A few dressed operators in place of all of T1 and T2: 12 electrons in 8 orbitals of chloramine with its N–Cl bond stretched to 3.65 Å

Chloramine (ClH₂N, SMILES NCl), with its N–Cl bond stretched from 1.75 to 3.65 Å. Its heavy atoms lie in the xy plane. Bond lengths in Å: N–H4 1.02. We keep 12 electrons in 8 localized RHF/def2-SVP orbitals, and freeze the other 14. Filled in the mean field: 1 = s(Cl), 2 = σ(N–H4), 3 = σ(N–Cl), 4 = sp(N), 5 = pz(Cl), 6 = p(Cl). Empty: 7 = σ*(N–Cl), 8 = σ*(N–H4).

H = Σ h_pq E_pq + ½ Σ (pq|rs)(E_pq E_rs − δ_qr E_ps), where E_pq = a_p†a_q + b_p†b_q, and a and b annihilate up and down electrons. Our bounds are for this finite model, defined by these rounded integrals, with h_pq = h_qp, (pq|rs) = (qp|rs) = (rs|pq) and all others zero. Repulsion integrals under 4 were replaced by their mean field. All energies are in millihartree.
h11 = −4711, h22 = −4104, h33 = −3915, h44 = −3931, h55 = −4035, h66 = −4035, h77 = −3906, h88 = −2950, h12 = −1, h13 = −93, h14 = −3, h17 = 66, h23 = −31, h24 = −199, h25 = 1, h27 = −41, h28 = −433, h34 = −46, h36 = 1, h37 = 145, h46 = −1, h47 = −81, h48 = −37, h78 = −6
(11|11) = 575, (11|22) = 136, (11|33) = 404, (11|44) = 148, (11|55) = 527, (11|66) = 527, (11|77) = 261, (11|88) = 132, (22|22) = 797, (22|33) = 265, (22|44) = 528, (22|55) = 135, (22|66) = 135, (22|77) = 464, (22|88) = 680, (33|33) = 371, (33|44) = 287, (33|55) = 366, (33|66) = 366, (33|77) = 340, (33|88) = 244, (44|44) = 781, (44|55) = 147, (44|66) = 147, (44|77) = 509, (44|88) = 489, (55|55) = 529, (55|66) = 470, (55|77) = 243, (55|88) = 132, (66|66) = 529, (66|77) = 243, (66|88) = 131, (77|77) = 480, (77|88) = 415, (88|88) = 654
(13|13) = 76, (15|15) = 115, (16|16) = 115, (17|17) = 35, (23|23) = 14, (24|24) = 30, (27|27) = 36, (28|28) = 164, (34|34) = 20, (35|35) = 20, (36|36) = 20, (37|37) = 180, (38|38) = 6, (47|47) = 58, (48|48) = 34, (56|56) = 30, (57|57) = 9, (67|67) = 9, (78|78) = 19
(11|13) = −7, (11|17) = 4, (11|23) = 4, (11|27) = 5, (11|28) = 6, (11|34) = 4, (11|37) = −171, (11|47) = 10, (22|13) = 14, (22|17) = −11, (22|24) = 17, (22|28) = 60, (22|37) = 194, (22|48) = 40, (33|13) = 11, (33|17) = −8, (33|23) = 4, (33|24) = 7, (33|27) = 6, (33|28) = 41, (33|34) = 5, (33|37) = −50, (33|47) = 11, (44|13) = 17, (44|17) = −13, (44|24) = 29, (44|28) = 141, (44|37) = 210, (44|48) = −19, (44|78) = −4, (55|23) = 4, (55|27) = 5, (55|28) = 6, (55|34) = 4, (55|37) = −146, (55|47) = 10, (66|23) = 4, (66|27) = 5, (66|28) = 6, (66|34) = 4, (66|37) = −146, (66|47) = 10, (77|13) = 13, (77|17) = −10, (77|24) = 16, (77|27) = 4, (77|28) = 111, (77|37) = 123, (77|47) = 7, (88|13) = 13, (88|17) = −10, (88|24) = 5, (88|28) = 5, (88|37) = 167, (88|48) = 32
(13|17) = −51, (13|37) = 5, (17|37) = −4, (23|27) = 22, (23|34) = 9, (23|38) = 7, (23|47) = 14, (23|78) = 13, (24|28) = 19, (24|37) = 8, (24|48) = 22, (27|34) = 14, (27|38) = 12, (27|47) = 24, (27|78) = 23, (28|37) = 59, (28|48) = −14, (34|38) = 4, (34|47) = 34, (34|78) = 8, (35|57) = −13, (36|67) = −13, (38|47) = 7, (38|78) = 11, (47|78) = 13

Can we bound the energy E of the lowest singlet to within 0.2 with a few well-chosen sums of cubic operators? The variational 2-RDM (two-electron reduced density matrix) lower bound, or bootstrap, is a semidefinite program. Its unknowns are the one- and two-body moments (expectation values), and it minimizes ⟨H⟩ under conditions that the true state meets. The moments that it finds, the minimizer, need not be those of any state. They can be taken real, and averaged over spin rotations. We start with the sum rules ⟨N⟩ = 12, ⟨E_pq N⟩ = 12⟨E_pq⟩ and ⟨S²⟩ = 0, and with ⟨O†O⟩ ≥ 0 for every O that removes two electrons (the P condition), adds two (Q) or moves one (G). The three-index conditions T1 and T2 are large, so we impose them only on a few chosen operators, such as eigenvectors of their matrices at the current minimizer. Each can give a separate inequality, or a row of a small matrix, which covers their combinations too. At each step we try further conditions, shortlist them by their results, and from that list keep the cheapest that meets the target, or else the cheapest that gains at least two thirds as much as the best.

For orbital 1, say, α1 = a1†a1, β1 = b1†b1, α1′ = 1 − α1, n1 = E11, m1 = 2 − n1, S1 is its spin, and d1 projects on double occupation. A configuration lists the number of electrons in each orbital. The upper bound comes from a trial state, here the lowest singlet eigenvector, at −28574.037. Its main configurations, with their weights rounded down, are 22222200 52.2%, 22022220 30.8%, 22122210 13.8%, 22112220 0.90%, 20222202 0.41%, 21122211 0.38%. Numbers are computed in floating point unless they are called proved. Proved bounds are rounded outwards. Unproved energies and gains can be off by 1 in their last digit, as we round them so that they add up. Working uses the printed numbers, an expectation value given without working uses the unrounded moments, and a 0 may be a small number rounded.

Step 1. P, Q and G give −28577.005, which leaves a gap of 2.968. We show a few of the moments, rounded, in units of 10⁻⁴. We mostly pick ones that differ a lot from the trial state's, or that a test below depends on.
moment | meaning | trial state | minimizer
d8 | σ*(N–H4) doubly occupied | 91 | 112
m3 | holes in σ(N–Cl) | 7826 | 7685
m4 | holes in sp(N) | 130 | 179
S3·S7 | spin correlation of σ(N–Cl) and σ*(N–Cl) | −1060 | −1006
E82 | an electron from σ(N–H4) to σ*(N–H4) | −972 | −977
E82² | a pair from σ(N–H4) to σ*(N–H4) | −1770 | −1872
E32E87 | electrons from σ(N–H4) to σ(N–Cl) and from σ*(N–Cl) to σ*(N–H4) | −567 | −866
Against the trial state, the minimizer changes the terms of H that move no electrons by +0.17. Among the others, it saves most on moving an electron from σ(N–H4) to σ*(N–H4) (−2.54), then a pair from σ(N–H4) to σ*(N–H4) (−1.67), then two electrons from σ(N–H4) and σ(N–Cl) to σ*(N–Cl) and σ*(N–H4) (−1.06).

Erdahl's T1 condition is ⟨O†O + OO†⟩ ≥ 0 for any sum O of products of three annihilators. The three-body terms cancel. T2 is like T1, but for products of a creator followed by two annihilators.
We count one eigenvector for each spin multiplet, and mark the quartets with a star. T1's lowest eigenvalues are −50, −36, −29, −17, −15, −13, −12, −9.3, −3.3, −1.1, −0.7, −0.6, −0.1. T2's lowest eigenvalues are −84, −66, −57, −54, −53, −49, −47*, −45, −38, −37, −36*, −33, −32*, −32. The lowest eigenvector of T2 begins 0.66 a8†b8a7 − 0.35 a8†a8b7 − 0.34 a8†b8a3 + 0.31 b8†b8b7 − 0.24 a7†b7a7. These terms carry 83% of its weight, and on their own give ⟨O†O + OO†⟩ = 249, so the small terms are what makes it negative.

To find the numbered tests, we scan thousands of simple three-index inequalities at the minimizer, and pick a few that it breaks, favouring short ones with a large estimated gain.

(1) This tests the amplitude for moving two electrons from σ(N–H4) and σ*(N–Cl) to σ(N–Cl) and σ*(N–H4) with the T2 operators u = b8†a2a8, v = b8†a7a8 and w = b7†a3a8, writing (u,v) for ⟨u†v + vu†⟩.
(u,u) = ⟨α2α8β8′ + α2′α8′β8⟩ = ⟨α8 − α2′α8 + α2′β8 − α8β8⟩ = 147 − 136 + 105 − 112 = 4
(v,v) = ⟨α7α8β8′ + α7′α8′β8⟩ = ⟨β8 + α7α8 − α7β8 − α8β8⟩ = 147 + 73 − 87 − 112 = 21
(w,w) = ⟨α3β7′α8 + α3′β7α8′⟩ = ⟨α8 + α3′β7 − α3′α8 − β7α8⟩ = 147 + 3169 − 63 − 87 = 3166
(u,v) = ⟨a7†a2α8 − a7†a2β8⟩ = 6 − (−3) = 9
(u,w) = ⟨−a3†b8†b7a2⟩ = 232
(v,w) = ⟨−a7†b7†b8a3⟩ = 26
For O = 16u − 3v − w, (O,O) = 256(4) + 9(21) + 3166 − 96(9) − 32(232) + 6(26) = −3753, which is impossible. The trial state gives 2461. Mixing in 3753/6214 ≈ 60% of the trial state would repair it, so alone it can close at most that much of the gap.

T2′ extends T2 by letting each of its two squares add its own single annihilators, on any of the same orbitals, to O. Three sets in braces give the orbitals for each of O's three factors. Eigenvectors halfway to the trial state are taken at the mean of its moments and the minimizer's. Hastings's perturbative operators are [T, a_p] for empty p and [T†, a_p] for filled p, where T = ½ Σ (pi|qj) E_pi E_qj/(ε_i + ε_j − ε_p − ε_q), over filled i, j and empty p, q, has the double excitations of first-order perturbation theory, and ε is the diagonal of the Fock matrix.
A condition's cost is its number of Lagrange multipliers: one for an equation or inequality, and r(r + 1)/2 for each spin block with r rows, which makes 6304 for P, Q and G. Its gain is the rise in the bound when we add it and solve again.
To search for good orbitals for a type of condition, we estimate the gains of many choices, solve with up to three of the most promising, and list the best. Other candidates may just take the orbitals of a numbered test. In all we solve with 13 conditions, and list 12.
condition | cost | gain
(1) alone | 1 | 0.391
12 lowest T1 eigenvectors as separate inequalities | 12 | 0.593
12 lowest T2 eigenvectors as separate inequalities | 12 | 0.961
13 lowest T1 eigenvectors as separate inequalities | 13 | 0.593
8 lowest T1 eigenvectors halfway to the trial state as one matrix | 36 | 1.416
12 lowest T2 eigenvectors as one matrix | 58 | 1.277
12 lowest T2 eigenvectors halfway to the trial state as one matrix | 58 | 1.608
12 lowest T1 eigenvectors as one matrix | 78 | 1.274
T2 on {2,8}†{2,8}{3,7} | 172 | 1.107
24 lowest T2 eigenvectors as one matrix | 205 | 1.546
T2′ on the commutators [H, a_p] | 300 | 0.085
T2′ on the perturbative operators | 300 | 0.000
We keep the 8 lowest T1 eigenvectors halfway to the trial state as one matrix, and the gap falls to 1.552.

Step 2. The unit is now 10⁻⁵.
moment | meaning | trial state | minimizer
d8 | σ*(N–H4) doubly occupied | 912 | 1019
m5 | holes in pz(Cl) | 1 | 460
S5·S7 | spin correlation of pz(Cl) and σ*(N–Cl) | 0 | −253
S7·S8 | spin correlation of σ*(N–Cl) and σ*(N–H4) | −276 | −369
E82 | an electron from σ(N–H4) to σ*(N–H4) | −9721 | −9669

T1's lowest eigenvalues are −180, −104, −96, −89, −66, −50, −37, −22, −17, −1.6, −1.0. T2's lowest eigenvalues are −407, −393, −294, −288, −252, −234, −232*, −217, −204, −198*, −192, −186, −175, −166*. The lowest eigenvector of T2 begins 0.36 a8†b8a8 − 0.27 a8†b8a7 − 0.25 b7†b8b7 + 0.22 b5†b8b5 − 0.22 b2†b8b2. These terms carry 36% of its weight, and on their own give ⟨O†O + OO†⟩ = 2676.

(2) This tests the amplitude for moving an electron from σ(N–Cl) to σ*(N–Cl) with the T2 operators u = b8†a7a8, v = b2†a2a7 and w = b2†a2a3.
(u,u) = ⟨α7α8β8′ + α7′α8′β8⟩ = ⟨β8 + α7α8 − α7β8 − α8β8⟩ = 1444 + 839 − 1085 − 1019 = 179
(v,v) = ⟨α2β2′α7 + α2′β2α7′⟩ = ⟨α2′ − α2′β2′ − α2′α7 + β2′α7⟩ = 1284 − 865 − 805 + 890 = 504
(w,w) = ⟨α2β2′α3 + α2′β2α3′⟩ = ⟨β2′ − α2′β2′ + α2′α3′ − β2′α3′⟩ = 1284 − 865 + 517 − 739 = 197
(u,v) = ⟨a2†b8†b2a8⟩ = 304
(u,w) = 0
(v,w) = ⟨−a7†a3α2′ + a7†a3β2′⟩ = −(−110) + 70 = 180
For O = 4u − 3v + 2w, (O,O) = 16(179) + 9(504) + 4(197) − 24(304) + 16(0) − 12(180) = −1268, which is impossible. The trial state gives 1134.

We solve with 11 conditions, and list 10.
condition | cost | gain
lowest T1 eigenvector | 1 | 0.102
(2) with any coefficients | 6 | 0.059
11 lowest T1 eigenvectors as separate inequalities | 11 | 0.172
12 lowest T2 eigenvectors as separate inequalities | 12 | 0.307
24 lowest T2 eigenvectors as separate inequalities | 24 | 0.320
12 lowest T2 eigenvectors as one matrix | 58 | 0.402
12 lowest T2 eigenvectors halfway to the trial state as one matrix | 58 | 0.440
11 lowest T1 eigenvectors as one matrix | 66 | 0.316
T1 on {2,8}{4,8}{2,3,4} | 130 | 0.310
11 lowest T1 eigenvectors in one matrix with those kept | 190 | 0.439
We keep the 12 lowest T2 eigenvectors as separate inequalities, and the gap falls to 1.245.

Step 3.
moment | meaning | trial state | minimizer
m3 | holes in σ(N–Cl) | 78261 | 76976
m5 | holes in pz(Cl) | 1 | 265
m2n8 | holes in σ(N–H4) times electrons in σ*(N–H4) | 4155 | 4299
E82 | an electron from σ(N–H4) to σ*(N–H4) | −9721 | −9781
E42² | a pair from σ(N–H4) to sp(N) | 416 | 533

T1's lowest eigenvalues are −113, −59, −49, −43, −31, −30, −22. T2's lowest eigenvalues are −197, −181, −175, −165, −160, −137*, −136, −126, −121, −117, −117*, −107, −106, −96. The lowest eigenvector of T2 begins 0.43 a3†a8b2 + 0.27 b3†b8b2 − 0.21 a7†a8b2 + 0.18 a3†a8b3 + 0.18 a3†a8b7. These terms carry 37% of its weight, and on their own give ⟨O†O + OO†⟩ = 758.

(3) This tests the amplitude for moving a pair from σ(N–H4) to sp(N) with the T1 operators u = a2b2a8, v = a2a8b8 and w = a4b4a8.
(u,u) = ⟨α2β2α8 + α2′β2′α8′⟩ = ⟨α8 + α2′β2′ − α2′α8 − β2′α8⟩ = 1421 + 835 − 1230 − 920 = 106
(v,v) = ⟨α2α8β8 + α2′α8′β8′⟩ = ⟨α2′ − α2′α8 − α2′β8 + α8β8⟩ = 1257 − 1230 − 920 + 980 = 87
(w,w) = ⟨α4β4α8 + α4′β4′α8′⟩ = ⟨α8 + α4′β4′ − α4′α8 − β4′α8⟩ = 1421 + 222 − 191 − 209 = 1243
(u,v) = ⟨b8†b2α2′ − b8†b2α8⟩ = 488 − 526 = −38
(u,w) = ⟨a4†b4†b2a2⟩ = 266
(v,w) = ⟨−a2†b8†b4a4⟩ = 175
For O = 3u + 3v − w, (O,O) = 9(106) + 9(87) + 1243 + 18(−38) − 6(266) − 6(175) = −350, which is impossible. The trial state gives 629.

We solve with 11 conditions, and list 10.
condition | cost | gain
(3) with any coefficients | 6 | 0.018
7 lowest T1 eigenvectors as separate inequalities | 7 | 0.057
12 lowest T2 eigenvectors as separate inequalities | 12 | 0.088
7 lowest T1 eigenvectors as one matrix | 28 | 0.127
7 lowest T1 eigenvectors halfway to the trial state as one matrix | 28 | 0.132
12 lowest T2 eigenvectors as one matrix | 58 | 0.195
7 lowest T1 eigenvectors in one matrix with those kept | 120 | 0.225
T1 on {2,8}{4,8}{2,4,7} | 130 | 0.192
24 lowest T2 eigenvectors as one matrix | 192 | 0.398
12 lowest T2 eigenvectors in one matrix with those kept | 220 | 0.334
We keep the 24 lowest T2 eigenvectors as one matrix, and the gap falls to 0.847.

Step 4.
moment | meaning | trial state | minimizer
m6 | holes in p(Cl) | 161 | 691
m3n8 | holes in σ(N–Cl) times electrons in σ*(N–H4) | 2477 | 2039
S6·S7 | spin correlation of p(Cl) and σ*(N–Cl) | −85 | −370
E82 | an electron from σ(N–H4) to σ*(N–H4) | −9721 | −9678
E43n8 | an electron from σ(N–Cl) to sp(N), times electrons in σ*(N–H4) | 116 | −14
Against the trial state, the minimizer changes the terms of H that move no electrons by −0.60. Among the others, it saves most on moving an electron from σ(N–H4) to σ*(N–H4) (−0.81), then a pair from sp(N) to σ*(N–Cl) (−0.51), then an electron from σ(N–H4) to sp(N) (−0.49).

T1's lowest eigenvalues are −97, −90, −52, −48, −40, −15, −7.4, −0.8. T2's lowest eigenvalues are −235, −222, −204, −190, −159*, −156, −147*, −131, −128, −115, −108*, −107, −96, −89. The lowest eigenvector of T2 begins 0.40 a3†b8a2 − 0.33 b7†b8b2 − 0.30 a2†a7b2 − 0.28 a8†b8a7 + 0.24 a2†b7a2. These terms carry 49% of its weight, and on their own give ⟨O†O + OO†⟩ = 5957.

(4) This tests the amplitude for moving a pair from σ(N–H4) to sp(N) with the T2 operators u = b3†a2a8, v = b4†a2a8 and w = b2†a4a8.
(u,u) = ⟨α2β3′α8 + α2′β3α8′⟩ = ⟨α2′ − α2′β3′ − α2′α8 + β3′α8⟩ = 1260 − 572 − 1211 + 521 = −2, which is already impossible
(v,v) = ⟨α2β4′α8 + α2′β4α8′⟩ = ⟨α2′ − α2′β4′ − α2′α8 + β4′α8⟩ = 1260 − 42 − 1211 + 119 = 126
(w,w) = ⟨β2′α4α8 + β2α4′α8′⟩ = ⟨α4′ − β2′α4′ + β2′α8 − α4′α8⟩ = 770 − 42 + 913 − 142 = 1499
(u,v) = ⟨b4†b3α2′ − b4†b3α8⟩ = 4 − (−21) = 25
(u,w) = ⟨−a4†b3†b2a2⟩ = 62
(v,w) = ⟨−a4†b4†b2a2⟩ = −260
For O = 10u − 4v − w, (O,O) = 100(−2) + 16(126) + 1499 − 80(25) − 20(62) + 8(−260) = −2005, which is impossible. The trial state gives 6374.

We solve with 11 conditions, and list 10.
condition | cost | gain
lowest T1 eigenvector | 1 | 0.015
lowest T2 eigenvector | 1 | 0.057
(4) with any coefficients | 6 | 0.003
8 lowest T1 eigenvectors as separate inequalities | 8 | 0.038
12 lowest T2 eigenvectors as separate inequalities | 12 | 0.099
8 lowest T1 eigenvectors as one matrix | 36 | 0.128
12 lowest T2 eigenvectors as one matrix | 51 | 0.124
T1 on {2,8}{4,8}{2,4,7} | 130 | 0.137
8 lowest T1 eigenvectors in one matrix with those kept | 136 | 0.197
12 lowest T2 eigenvectors in one matrix with those kept | 769 | 0.289
We keep the 8 lowest T1 eigenvectors in one matrix with those kept, and the gap falls to 0.650.

Step 5.
moment | meaning | trial state | minimizer
m6 | holes in p(Cl) | 161 | 562
m4m5 | holes in sp(N) times holes in pz(Cl) | 0 | 115
m4n7 | holes in sp(N) times electrons in σ*(N–Cl) | 2307 | 2439
S6·S7 | spin correlation of p(Cl) and σ*(N–Cl) | −85 | −279
E82 | an electron from σ(N–H4) to σ*(N–H4) | −9721 | −9664

T1's lowest eigenvalues are −36, −25, −19, −15, −14, −6.7. T2's lowest eigenvalues are −140, −133, −113, −109, −104, −97, −95*, −88, −82*, −78, −77, −71, −70*, −69. The lowest eigenvector of T2 begins 0.47 a8†b8a7 − 0.42 a3†b8a2 + 0.31 b8†b8b7 − 0.29 b3†b8b2 + 0.23 a7†b8a2. These terms carry 63% of its weight, and on their own give ⟨O†O + OO†⟩ = 529.

(5) This tests the amplitude for moving an electron from σ(N–H4) to sp(N) with the T2 operators u = b5†a4a7, v = b5†a3a4 and w = b5†a2a7.
(u,u) = ⟨α4β5′α7 + α4′β5α7′⟩ = ⟨α4′ − α4′β5′ − α4′α7 + β5′α7⟩ = 683 − 51 − 634 + 34 = 32
(v,v) = ⟨α3α4β5′ + α3′α4′β5⟩ = ⟨β5′ + α3′α4′ − α3′β5′ − α4′β5′⟩ = 88 + 33 − 18 − 51 = 52
(w,w) = ⟨α2β5′α7 + α2′β5α7′⟩ = ⟨α2′ − α2′β5′ − α2′α7 + β5′α7⟩ = 1260 − 20 − 547 + 34 = 727
(u,v) = ⟨a7†a3α4′ − a7†a3β5′⟩ = 5 − (−32) = 37
(u,w) = ⟨−a4†a2 + a4†a2β5′ + a4†a2α7⟩ = −359 + 15 + 197 = −147
(v,w) = ⟨a2†a7†a4a3⟩ = 14
For O = 5u − 3v + w, (O,O) = 25(32) + 9(52) + 727 − 30(37) + 10(−147) − 6(14) = −669, which is impossible. The trial state gives 824. So alone it can close at most 669/1493 ≈ 45% of the gap.

We solve with 11 conditions, and list 10.
condition | cost | gain
lowest T2 eigenvector | 1 | 0.027
(5) alone | 1 | 0.004
6 lowest T1 eigenvectors as separate inequalities | 6 | 0.007
3 lowest T1 eigenvectors halfway to the trial state as one matrix | 6 | 0.015
12 lowest T2 eigenvectors as separate inequalities | 12 | 0.039
6 lowest T1 eigenvectors as one matrix | 21 | 0.016
12 lowest T2 eigenvectors as one matrix | 58 | 0.075
T1 on {2,8}{2,4,7}{4,7,8} | 181 | 0.023
6 lowest T1 eigenvectors in one matrix with those kept | 253 | 0.041
12 lowest T2 eigenvectors in one matrix with those kept | 796 | 0.190
We keep the 12 lowest T2 eigenvectors in one matrix with those kept, and the gap falls to 0.460.

Step 6. The unit is now 10⁻⁴.
moment | meaning | trial state | minimizer
m5 | holes in pz(Cl) | 0 | 11
m2m3 | holes in σ(N–H4) times holes in σ(N–Cl) | 228 | 195
m3n8 | holes in σ(N–Cl) times electrons in σ*(N–H4) | 248 | 210
E82 | an electron from σ(N–H4) to σ*(N–H4) | −972 | −977
E74² | a pair from sp(N) to σ*(N–Cl) | −343 | −383

T1's lowest eigenvalues are −3.3, −2.4, −2.0, −1.7, −0.6, −0.5, −0.1. T2's lowest eigenvalues are −9.8, −8.6, −7.5, −7.3, −6.9*, −6.1, −5.6, −5.4, −5.2*, −4.9, −4.6, −4.3, −4.0, −3.9*. The lowest eigenvector of T2 begins 0.42 a8†b8a7 + 0.28 b5†b8b2 − 0.27 a3†b8a2 − 0.25 a7†a8b2 + 0.23 a3†a8b2. These terms carry 44% of its weight, and on their own give ⟨O†O + OO†⟩ = 21.

We solve with 10 conditions, and list 9.
condition | cost | gain
3 lowest T1 eigenvectors halfway to the trial state as one matrix | 6 | 0.018
7 lowest T1 eigenvectors as separate inequalities | 7 | 0.012
12 lowest T2 eigenvectors as separate inequalities | 12 | 0.027
7 lowest T1 eigenvectors as one matrix | 28 | 0.023
12 lowest T2 eigenvectors as one matrix | 58 | 0.040
12 lowest T2 eigenvectors halfway to the trial state as one matrix | 58 | 0.063
T1 on {2,8}{2,4,7}{4,7,8} | 181 | 0.019
7 lowest T1 eigenvectors in one matrix with those kept | 276 | 0.045
12 lowest T2 eigenvectors in one matrix with those kept | 1254 | 0.088
We keep the 12 lowest T2 eigenvectors halfway to the trial state as one matrix, and the gap falls to 0.397.

We stop here, at our limit of six steps.

These six additions cost 1230, and fall short of the target. Leaving out each addition in turn would lose 0.000, 0.000, 0.000, 0.105, 0.240 and 0.063. For comparison, P, Q and G would leave 1.012 with all of T1 at a cost of 15792, or 0.010 with all of T2′ at a cost of 164856.

For the conditions that we kept, the Lagrange multipliers write H as a constant plus terms with nonnegative expectation values (a sum-of-squares certificate, too long to print). Rounding them and the trial state, checking in exact arithmetic and rounding the result outwards proves −28574.435 ≤ E ≤ −28574.037.
Evaluating the certificate in the trial state shows where the remaining gap is, rounded so as to add up: 0.004 in P, 0.111 in Q, 0.056 in G, 0.062 in step 4's addition, 0.149 in step 5's addition and 0.015 in step 6's addition. The other conditions have under 0.001 each.